Does a sum of classical squares stay positive?

(a) On the line, with [x, p] = i, let H be the Weyl-ordered operator with the symbol h = (−x²/2 + p² − 2)² + 4p². Prove or refute the claim H ≥ 0, and enclose E₀, the infimum of ⟨H⟩.
(b) As in (a), with h = (−x² + p² − 2)² + 4p².

Bounds are rounded outwards (lower ones down, upper ones up). Gaps and percentages come from the rounded numbers as printed.

(a) Expanded, h = x⁴/4 − x²p² + p⁴ + 2x² + 4. Weyl ordering turns x²p² into px²p − 1/2. So H = p⁴ − px²p + (1/4)x⁴ + 2x² + 9/2.

H is real, so take ψ real. Products are reduced by parts: ∫fψψ′ = −½∫f′ψ², ∫fψ′ψ″ = −½∫f′ψ′² and ∫fψψ″ = ∫(½f″ψ² − fψ′²).

The squares
  ‖ψ″ + (1/2)x²ψ + (12/25)ψ‖² = ⟨p⁴ − px²p − (24/25)p² + (1/4)x⁴ + (12/25)x² + 769/625⟩
  (24/25)‖ψ′ + (5/4)xψ‖² = ⟨(24/25)p² + (3/2)x² − 6/5⟩
  (1/50)‖xψ‖² = ⟨(1/50)x²⟩
add up to ⟨H − 5587/1250⟩, so E₀ ≥ 5587/1250 > 4.46.

The state e^(−x²/2) has ⟨p⁴⟩ = 3/4, ⟨px²p⟩ = 3/4, ⟨x⁴⟩ = 3/4 and ⟨x²⟩ = 1/2, so E₀ ≤ 3/4 − 3/4 + 3/16 + 1 + 9/2 = 91/16 < 5.69.

So 4.46 ≤ E₀ ≤ 5.69, a gap of 23% of |E₀|. Numerically (uncertified) E₀ ≈ 5.401. On the same scale the lower bound misses it by 17%, and the upper by 5.4%. The claim holds here. It can fail: the symbol x²p² gives px²p − 1/2, whose infimum is −1/4.

(b) Expanded, h = x⁴ − 2x²p² + p⁴ + 4x² + 4. So H = p⁴ − 2px²p + x⁴ + 4x² + 5.

The squares
  ‖ψ″ + x²ψ + (8/15)ψ‖² = ⟨p⁴ − 2px²p − (16/15)p² + x⁴ + (16/15)x² + 514/225⟩
  (16/15)‖ψ′ + (53/32)xψ‖² = ⟨(16/15)p² + (2809/960)x² − 53/30⟩
  (7/960)‖xψ‖² = ⟨(7/960)x²⟩
add up to ⟨H − 2017/450⟩, so E₀ ≥ 2017/450 > 4.48.

The state e^(−x²/2) has ⟨p⁴⟩ = 3/4, ⟨px²p⟩ = 3/4, ⟨x⁴⟩ = 3/4 and ⟨x²⟩ = 1/2, so E₀ ≤ 3/4 − 3/2 + 3/4 + 2 + 5 = 7.

The state (1 + x²/2)e^(−x²) has ⟨p⁴⟩ = 105/83, ⟨px²p⟩ = 273/332, ⟨x⁴⟩ = 537/1328 and ⟨x²⟩ = 127/332, so E₀ ≤ 105/83 − 273/166 + 537/1328 + 127/83 + 5 = 8705/1328 < 6.56.

So 4.48 ≤ E₀ ≤ 6.56, a gap of 34% of |E₀|. Numerically (uncertified) E₀ ≈ 6.125. On the same scale the lower bound misses it by 27%, and the upper bounds 7.00 and 6.56 by 14% and 7.1%. The claim holds here.